Rydberg blockade on a 17-site patch of the kagome lattice, at detuning Δ = 1

17 atoms sit on a triangular grid of spacing 1 (dots are empty):
 1   2   .   3   .   .
   4   .   5   .   6   .
 7   8   9  10  11  12
   .  13   .  14   .  15
 .   .   .  16  17   .
A radius of 1.3 blockades 23 pairs: 1–2, 1–4, 2–4, 3–5, 4–7, 4–8, 5–9, 5–10, 6–11, 6–12, 7–8, 8–9, 8–13, 9–10, 9–13, 10–11, 10–14, 11–12, 11–14, 12–15, 14–16, 14–17, 16–17. No such pair may be doubly excited. In units of half the Rabi frequency, H = −Σ σˣᵢ − Δk on the allowed configurations, where k counts excited atoms and Δ = 1. Bound the lowest energy E₀.

Bounds, including those on Hψ/ψ, ⟨k⟩ and the cliques' levels, are rounded outwards (lower ones down, upper ones up). Widths come from the printed bounds.

Keeping the blockade only inside the cliques {1,2,4}, {3}, {5,9,10}, {6,11,12}, {7,8}, {13}, {14,16,17}, {15} enlarges the space, which can only lower the energy. Each clique is then a superatom whose drive grows as √size, with lowest level −(1 + √(1 + 4×3))/2 > −2.303, −(1 + √(1 + 4×2))/2 = −2 and −(1 + √(1 + 4×1))/2 > −1.619, so E₀ ≥ −4×2.303 − 2 − 3×1.619 = −16.069.

Off-diagonal elements are ≤ 0, so E₀ ≥ min Hψ/ψ for any ψ > 0 (Barta). The N(k) configurations with k excitations leave at most F(k) atoms free to be excited. Take ψ = 0.94ᵏ. Then Hψ/ψ (last column) is lowest for an excited set that leaves the most free:
k | N | such a set | its free atoms | F | −k/0.94 − k − 0.94F ≥
0 | 1 | {} | {1…17} | 17 | −15.98
1 | 17 | {3} | {1,2,4,6…17} | 15 | −16.17
2 | 113 | {3,15} | {1,2,4,6…11,13,14,16,17} | 13 | −16.35
3 | 377 | {3,6,15} | {1,2,4,7,8,9,10,13,14,16,17} | 11 | −16.54
4 | 675 | {1,3,6,15} | {7,8,9,10,13,14,16,17} | 8 | −15.78
5 | 643 | {1,3,6,7,15} | {9,10,13,14,16,17} | 6 | −15.96
6 | 306 | {1,3,6,7,13,15} | {10,14,16,17} | 4 | −16.15
7 | 64 | {1,3,6,7,10,13,15} | {16,17} | 2 | −16.33
8 | 4 | {1,3,6,7,10,13,15,16} | {} | 0 | −16.52
So this ψ gives E₀ ≥ −16.54. From above, ψ = 1ᵏ weights the rows by N×1ᵏ ≈ 1, 17, 113, 377, 675, 643, 306, 64, 4. The unrounded weights give ⟨k⟩ ≥ 4.365, so E₀ ≤ −(1 + 2/1)⟨k⟩ ≤ −13.09.

Now let ψ be any function of k. Barta gives E₀ ≥ −16.1 if every ratio r(k) = ψ(k+1)/ψ(k) has F(k)r(k) ≤ 16.1 − k − k/r(k−1). Rounding each down:
  r(0) = 16.1/17 → 0.947
  r(1) = (16.1 − 1 − 1/0.947)/15 → 0.936
  r(2) = (16.1 − 2 − 2/0.936)/13 → 0.92
  r(3) = (16.1 − 3 − 3/0.92)/11 → 0.894
  r(4) = (16.1 − 4 − 4/0.894)/8 → 0.953
  r(5) = (16.1 − 5 − 5/0.953)/6 → 0.975
  r(6) = (16.1 − 6 − 6/0.975)/4 → 0.986
  r(7) = (16.1 − 7 − 7/0.986)/2 → 1
and finally 16.1 − 8 − 8/1 ≈ 0.10 ≥ 0. This is a tridiagonal eigenproblem with squared off-diagonals (k+1)F(k) = 17, 30, 39, 44, 40, 36, 28, 16. Rayleigh's upper bound replaces F(k) by its mean (k+1)N(k+1)/N(k), giving 17, 2²×113/17 ≈ 26.6, 3²×377/113 ≈ 30.0, 4²×675/377 ≈ 28.6, 5²×643/675 ≈ 23.8, 6²×306/643 ≈ 17.1, 7²×64/306 ≈ 10.2, 8²×4/64 ≈ 4.00.

Or each excited atom brings its own factor:
atoms | neighbours | factor | true occupation ≈
3 | 3: {5} | 1.3 | 0.65
15 | 15: {12} | 1.36 | 0.68
1, 2 | 1: {2,4} | 0.97 | 0.32
6 | 6: {11,12} | 1.23 | 0.61
7 | 7: {4,8} | 1.32 | 0.65
13 | 13: {8,9} | 1.25 | 0.61
16, 17 | 16: {14,17} | 0.93 | 0.31
5 | 5: {3,9,10} | 0.57 | 0.04
12 | 12: {6,11,15} | 0.39 | 0.02
4 | 4: {1,2,7,8} | 0.36 | 0.02
8 | 8: {4,7,9,13} | 0.39 | 0.02
9 | 9: {5,8,10,13} | 0.56 | 0.04
10 | 10: {5,9,11,14} | 1.18 | 0.51
11 | 11: {6,10,12,14} | 0.6 | 0.04
14 | 14: {10,11,16,17} | 0.52 | 0.03
Of the 2200 configurations, none is worse than the first of these three:
  {1,3,8,10,12,16} excited, none free: −6 − 1/0.97 − 1/1.3 − 2/0.39 − 1/1.18 − 1/0.93 ≥ −14.852
  {1,3,7,10,12,13,16} excited, none free: −7 − 1/0.97 − 1/1.3 − 1/1.32 − 1/1.18 − 1/0.39 − 1/1.25 − 1/0.93 ≥ −14.845
  {1,5,8,12,14} excited, none free: −5 − 1/0.97 − 1/0.57 − 2/0.39 − 1/0.52 ≥ −14.837
So E₀ ≥ −14.852, against −16.54 with one factor.

Barta's and Rayleigh's bounds, each optimized separately, with parameters counted after symmetry and widths relative to the 6.0362 that driving provably gains below −8:
  ψ(k), from the two tridiagonal eigenvalues (8 parameters): [−16.0941, −13.1510], 49%
  a factor per excited atom (15 parameters, 0.1 s): [−14.8276, −14.0166], 13%
  × a function of k (22 parameters, 0.1 s): [−14.5623, −14.0202], 9.0%
  × a factor per free atom (30 parameters, 0.6 s): [−14.1251, −14.0351], 1.5%
  × pair factors at distance 2 in the blockade graph (46 parameters, 1 s): [−14.0871, −14.0354], 0.86%
  eigenvector (all 2200 configurations): [−14.0363, −14.0362]

Eigenvectors also give E₀ ≥ −12.8029 at Δ = 0.75 and −15.39 at 1.25. By concavity in Δ, the ground state's ⟨k⟩ lies between 4(14.0362 − 12.8029) = 4.9332 and 4(15.39 − 14.0362) = 5.4152.